A sum of squares for the cluster model in a field on a graph of six sites and seven bonds

Each site has a spin ½ with Pauli matrices X, Y, Z, and a string is a product of these. Enclose the lowest eigenvalue E₀ of
  (a) H = −2X₁Z₂Z₃ − 2Z₁X₂Z₃ − Z₁Z₂X₃Z₄ − Z₃X₄Z₅Z₆ − 2Z₄X₅Z₆ − 2Z₄Z₅X₆ − 3Y₁ − 3Y₂ − 3Y₃ − 3Y₄ − 3Y₅ − 3Y₆
  (b) H = −2X₁Z₂Z₃ − 2Z₁X₂Z₃ − 3Z₁Z₂X₃Z₄ − 2Z₃X₄Z₅Z₆ − 3Z₄X₅Z₆ − 3Z₄Z₅X₆ − 2Y₁ − 2Y₂ − 2Y₃ − Y₄ − Y₅ − Y₆

Bounds are rounded outwards (lower ones down, upper ones up). Unless stated otherwise, percentages come from the rounded numbers as printed.

(a) Giving each term its own lowest eigenvalue, E₀ ≥ −28. The aim is to write the energy as a constant plus squares A†A, whose means cannot be negative. H is unchanged by the site permutations (1 5 2 6)(3 4) and (1 2). Average the ground state over the group that these generate, and write ≃ between operators that then have equal means. Then H ≃ −8Z₁X₂Z₃ − 2Z₁Z₂X₃Z₄ − 12Y₁ − 6Y₃. In A†A, two strings with real coefficients leave a cross term only if they commute, and a relative factor i reverses that. Take
  A₁ = 7 − 2Z₃X₄Z₅Z₆ − 9Y₄ + 2Z₃ + iX₄ − 3iZ₄Z₅Z₆
    A₁†A₁ = 148 − 28Z₃X₄Z₅Z₆ − 126Y₄ + 28Z₃ − 62X₄Z₅Z₆ − 24Z₃Y₄ − 18Z₄ ≃ 148 − 28Z₁Z₂X₃Z₄ − 126Y₃ + 10Z₃ − 62Z₁Z₂X₃ − 24Y₃Z₄
  A₂ = 6Z₁X₂Z₃ + 8Y₂ + 2iZ₁X₂X₃ − 10Y₁Y₂ − iZ₁X₂X₃Z₄
    A₂†A₂ = 205 − 24Y₃ − 120X₁Z₂Z₃ + 12Y₃Z₄ + 32Z₁Z₂X₃ − 160Y₁ − 16Z₁Z₂X₃Z₄ − 4Z₄ ≃ 205 − 24Y₃ − 120Z₁X₂Z₃ + 12Y₃Z₄ + 32Z₁Z₂X₃ − 160Y₁ − 16Z₁Z₂X₃Z₄ − 4Z₃
Let W = A₁†A₁ + 2A₂†A₂, and compare it with the energy term by term:
operator | coefficient in W | in 30H
Z₁X₂Z₃ | 2·(−120) = −240 | −240
Z₁Z₂X₃Z₄ | −28 + 2·(−16) = −60 | −60
Y₁ | 2·(−160) = −320 | −360
Y₃ | −126 + 2·(−24) = −174 | −180
Z₃ | 10 + 2·(−4) = 2 | 0
Z₁Z₂X₃ | −62 + 2·32 = 2 | 0
Y₃Z₄ | −24 + 2·12 = 0 | 0
1 | 148 + 2·205 = 558 | 0
So 30H ≃ W − 558 − 40Y₁ − 6Y₃ − 2Z₃ − 2Z₁Z₂X₃. As ⟨W⟩ ≥ 0 and no string's mean exceeds 1 in size, E₀ ≥ (−558 − 40 − 6 − 2 − 2)/30 = −304/15 ≥ −20.2667.

For an upper bound, start from the state with Y₁ = Y₂ = Y₃ = Y₄ = Y₅ = Y₆ = 1. With c = cos θ and s = sin θ, U = exp(iθG/2) has U†PU = cP + i·sPG if P anticommutes with G. Apply U in turn for
  G = X₄X₅Z₆, c₁ = 12/13, s₁ = −5/13
  G = X₁X₂Z₃, c₂ = 12/13, s₂ = −5/13
Only products of the fixed strings have nonzero means in the starting state, so ⟨X₁Z₂Z₃⟩ = ⟨Z₁X₂Z₃⟩ = −s₂ = 5/13, ⟨Z₁Z₂X₃Z₄⟩ = ⟨Z₃X₄Z₅Z₆⟩ = 0, ⟨Z₄X₅Z₆⟩ = ⟨Z₄Z₅X₆⟩ = −s₁ = 5/13, ⟨Y₁⟩ = ⟨Y₂⟩ = ⟨Y₃⟩ = c₂ = 12/13, ⟨Y₄⟩ = ⟨Y₅⟩ = ⟨Y₆⟩ = c₁ = 12/13. This gives ⟨H⟩ = −2·(5/13) − 2·(5/13) − 2·(5/13) − 2·(5/13) − 3·(12/13) − 3·(12/13) − 3·(12/13) − 3·(12/13) − 3·(12/13) − 3·(12/13) = −256/13 ≤ −19.6923.

Hence −20.2667 ≤ E₀ ≤ −19.6923, a gap of 2.9% of the trial energy's depth below the spectrum's mean (at 0). Numerically (uncertified) E₀ ≈ −19.8302, so the lower bound has 76% of the slack. Of the unrounded lower bound's slack in the ground state, in shares rounded to add up, the squares in turn hold 40%, 4%, and the leftover terms 56%.

(b) Term by term, E₀ ≥ −24. H is unchanged by the site permutations (1 2) and (5 6). Average the ground state over the group that these generate, and write ≃ between operators that then have equal means. Then H ≃ −4Z₁X₂Z₃ − 3Z₁Z₂X₃Z₄ − 2Z₃X₄Z₅Z₆ − 6Z₄Z₅X₆ − 4Y₁ − 2Y₃ − Y₄ − 2Y₅. Take
  A₁ = 9 − Z₁X₂Z₃ − 8Z₁Z₂X₃Z₄ − 5Y₁ + Z₄ + iX₁Z₂X₃ + 3iZ₁Z₂Z₃Z₄
    A₁†A₁ = 182 − 18Z₁X₂Z₃ − 144Z₁Z₂X₃Z₄ − 90Y₁ + 18Z₄ + 16Y₂Y₃Z₄ − 2Z₁X₂Z₃Z₄ + 2Y₁Y₂Y₃ − 6Y₂Z₄ − 26Z₁Z₂X₃ + 6Y₁Z₄ − 48Y₃ + 30X₁Z₂Z₃Z₄ − 6Y₁Y₃Z₄ ≃ 182 − 18Z₁X₂Z₃ − 144Z₁Z₂X₃Z₄ − 90Y₁ + 18Z₄ + 10Y₁Y₃Z₄ + 28Z₁X₂Z₃Z₄ + 2Y₁Y₂Y₃ − 26Z₁Z₂X₃ − 48Y₃
  A₂ = 8 − 10X₁Z₂Z₃ − 3Y₃ + Z₄ + 5iZ₁Z₂Z₃ + iX₁Z₂X₃Z₄
    A₂†A₂ = 200 − 160X₁Z₂Z₃ − 48Y₃ + 16Z₄ − 26X₁Z₂Z₃Z₄ − 100Y₁ + 14Y₃Z₄ + 30Z₁Z₂X₃ − 10Y₁Y₃Z₄ ≃ 200 − 160Z₁X₂Z₃ − 48Y₃ + 16Z₄ − 26Z₁X₂Z₃Z₄ − 100Y₁ + 14Y₃Z₄ + 30Z₁Z₂X₃ − 10Y₁Y₃Z₄
  A₃ = 3Z₄Z₅X₆ + Y₅ − 3Y₅Y₆
    A₃² = 19 − 18Z₄X₅Z₆ − 6Y₆ ≃ 19 − 18Z₄Z₅X₆ − 6Y₅
  A₄ = 8 − 6Z₃X₄Z₅Z₆ − 3Y₄ − 2Z₄
    A₄² = 113 − 96Z₃X₄Z₅Z₆ − 48Y₄ − 32Z₄
Let W = A₁†A₁ + A₂†A₂ + 16A₃² + A₄²:
operator | in W | in 48H
Z₁X₂Z₃ | −18 − 160 = −178 | −192
Z₁Z₂X₃Z₄ | −144 | −144
Z₃X₄Z₅Z₆ | −96 | −96
Z₄Z₅X₆ | 16·(−18) = −288 | −288
Y₁ | −90 − 100 = −190 | −192
Y₃ | −48 − 48 = −96 | −96
Y₄ | −48 | −48
Y₅ | 16·(−6) = −96 | −96
Z₄ | 18 + 16 − 32 = 2 | 0
Y₁Y₃Z₄ | 10 − 10 = 0 | 0
Z₁X₂Z₃Z₄ | 28 − 26 = 2 | 0
Y₁Y₂Y₃ | 2 | 0
Z₁Z₂X₃ | −26 + 30 = 4 | 0
Y₃Z₄ | 14 | 0
1 | 182 + 200 + 16·19 + 113 = 799 | 0
So 48H ≃ W − 799 − 14Z₁X₂Z₃ − 2Y₁ − 2Z₄ − 2Z₁X₂Z₃Z₄ − 2Y₁Y₂Y₃ − 4Z₁Z₂X₃ − 14Y₃Z₄. Thus E₀ ≥ (−799 − 14 − 2 − 2 − 2 − 2 − 4 − 14)/48 = −839/48 ≥ −17.4792.

For an upper bound, start from the state with Z₁X₂Z₃ = X₁Z₂Z₃ = Z₁Z₂X₃Z₄ = Z₄Z₅X₆ = Z₄X₅Z₆ = Z₃X₄Z₅Z₆ = 1. Apply U in turn for
  G = X₁X₂Z₃, c₁ = 15/17, s₁ = 8/17
  G = Z₄X₅X₆, c₂ = 24/25, s₂ = 7/25
  G = X₃X₄Z₅Z₆, c₃ = 40/41, s₃ = 9/41
Then ⟨X₁Z₂Z₃⟩ = ⟨Z₁X₂Z₃⟩ = ⟨Z₁Z₂X₃Z₄⟩ = c₁c₃ = 600/697, ⟨Z₃X₄Z₅Z₆⟩ = c₂c₃ = 192/205, ⟨Z₄X₅Z₆⟩ = ⟨Z₄Z₅X₆⟩ = c₂ = 24/25, ⟨Y₁⟩ = ⟨Y₂⟩ = s₁ = 8/17, ⟨Y₃⟩ = c₂s₃ = 216/1025, ⟨Y₄⟩ = 0, ⟨Y₅⟩ = ⟨Y₆⟩ = s₂c₃ = 56/205. This gives ⟨H⟩ = −2·(600/697) − 2·(600/697) − 3·(600/697) − 2·(192/205) − 3·(24/25) − 3·(24/25) − 2·(8/17) − 2·(8/17) − 2·(216/1025) − 56/205 − 56/205 ≤ −16.5091.

Hence −17.4792 ≤ E₀ ≤ −16.5091, a gap of 5.9% of the trial energy's depth below the spectrum's mean (at 0). Numerically E₀ ≈ −16.7610, so the lower bound has 74% of the slack. The squares hold 6%, 6%, 7%, 34%, and the leftover terms 47%.